The third electron miniband of a GaAs/AlGaAs superlattice with six layers in 29.5 nm

At zero in-plane momentum, an electron's envelope u(z) has H = −(d/dz) p (d/dz) + V, with p = (38.1/m) meV nm² for a relative mass m. These model layers repeat without end:

layer | material | d (nm) | V (meV) | m
1 | Al0.2Ga0.8As | 3.5 | 165 | 0.084
2 | GaAs | 7 | 0 | 0.067
3 | Al0.2Ga0.8As | 1 | 165 | 0.084
4 | GaAs | 8 | 0 | 0.067
5 | Al0.2Ga0.8As | 3 | 165 | 0.084
6 | GaAs | 7 | 0 | 0.067

Enclose miniband 3 for all Bloch vectors, in meV.

All bounds are rounded outwards (lower ones down, upper ones up). Widths, gaps and percentages come from the printed bounds.

A free (Neumann) cut lets u jump, so it can only lower the levels. A hard (Dirichlet) one forces u = 0, and can only raise them. Neither leaves any dependence on the Bloch vector. Cutting all six interfaces leaves boxes with levels V + p(jπ/d)², from j = 0 if free and j = 1 if hard. Here p ≈ 453.6, 569, 453.6, 569, 453.6, 569 and pπ²/d² ≈ 365, 115, 4477, 87.7, 497, 115. Rounded outwards, the free levels start 0, 0, 0, 87 and the hard ones 88, 115, 115, 351.

Cutting through the middles of layers 1, 3 and 5 leaves three wells.

between layers | lowest free levels ≥ | lowest hard levels ≤
1 and 3 | 26.1, 133.0 | 66.0, 264.6
3 and 5 | 21.7, 111.0 | 55.2, 221.5
5 and 1 | 35.3, 137.5 | 55.0, 221.2

Sorted, these put miniband 3 in [35.3, 66.0] and miniband 4 above 111.0, which proves a gap between them.

Each level is certified by a count. A layer's solution with end values u and w gives ⟨H − E⟩ = a(u² + w²) − 2buw, where q = √(|E − V|/p), a = pq cot qd and b = pq/sin qd (hyperbolic if E < V). Adding these forms gives an exact Schur complement, a cyclic matrix in which neighbouring interfaces couple by −b (the last by +b if u is antiperiodic). So the levels below E number Σ ⌊qd/π⌋, over layers with E > V, plus that matrix's negative pivots (Wittrick–Williams).

By Floquet theory the bottom of miniband 3 is the third periodic level. At E = 53.2, with p and q unrounded in the later columns:

layer | E − V | q | qd | a | b
1 | −111.8 | 0.4965 | 1.738 | 239.57 | 81.77
2 | 53.2 | 0.3059 | 2.141 | −111.55 | 206.63
3 | −111.8 | 0.4965 | 0.496 | 490.24 | 435.46
4 | 53.2 | 0.3059 | 2.447 | −208.75 | 271.71
5 | −111.8 | 0.4965 | 1.489 | 249.32 | 107.00
6 | 53.2 | 0.3059 | 2.141 | −111.55 | 206.63

From the interface before layer 1, the diagonal is 128.02, 128.02, 378.69, 281.49, 40.57, 137.77 and the corner entry −206.63. These rounded entries have pivots 128, 75.8, −185, 1308, −15.9, 27.5, of the same signs as the exact ones, so the count is 0 + 2 = 2 and the bottom is above 53.2.

The top of miniband 3 is the third antiperiodic level. At E = 58.9:

layer | E − V | q | qd | a | b
1 | −106.1 | 0.4837 | 1.693 | 234.75 | 83.56
2 | 58.9 | 0.3218 | 2.253 | −148.62 | 235.76
3 | −106.1 | 0.4837 | 0.484 | 488.40 | 436.36
4 | 58.9 | 0.3218 | 2.575 | −287.47 | 340.79
5 | −106.1 | 0.4837 | 1.451 | 244.87 | 108.79
6 | 58.9 | 0.3218 | 2.253 | −148.62 | 235.76

From the interface before layer 1, the diagonal is 86.13, 86.13, 339.78, 200.93, −42.60, 96.25 and the corner entry 235.76. These rounded entries have pivots 86.1, 5.1, −10638, 219, −573, −5.0, of the same signs as the exact ones, so the count is 0 + 3 = 3 and the top is below 58.9.

Bisecting on the same count gives the levels for each choice of cut:

cut at | bottom ≥ | top ≤ | excess over the last row's width | time
every interface | 0 | 115 | 1946% | –
every barrier | 35.3 | 66.0 | 446% | 0.4 s
middle of layer 1 only | 51.83 | 59.23 | 32% | 89 ms on average
middle of layer 2 only | 49.1 | 122.0 | 1197% | –
middle of layer 3 only | 45.1 | 61.3 | 188% | –
middle of layer 4 only | 47.7 | 125.2 | 1279% | –
middle of layer 5 only | 51.73 | 59.01 | 30% | –
middle of layer 6 only | 45.1 | 125.2 | 1325% | –
no cut | 53.24 | 58.86 | – | 57 ms

The free cut in layer 3 loses about 8.1 at the bottom. Adding γu² just after it and subtracting γu² just before it changes nothing in the uncut crystal, but makes the bound 51.70 at γ = −540, 53.24 at γ = −1100 and 52.63 at γ = −2200 meV nm. These γ are chosen from the uncut crystal's edge state, as about half, once and twice its p(du/dz)/u ≈ −1084 there.

With no cut, the bottom is also at most 53.25 and the top at least 58.85, so the width lies in [5.60, 5.62]. Miniband 2 ends in [45.17, 45.18], so the gap below lies in [8.06, 8.08]. Miniband 4 starts in [125.37, 125.38], so the gap above lies in [66.51, 66.53].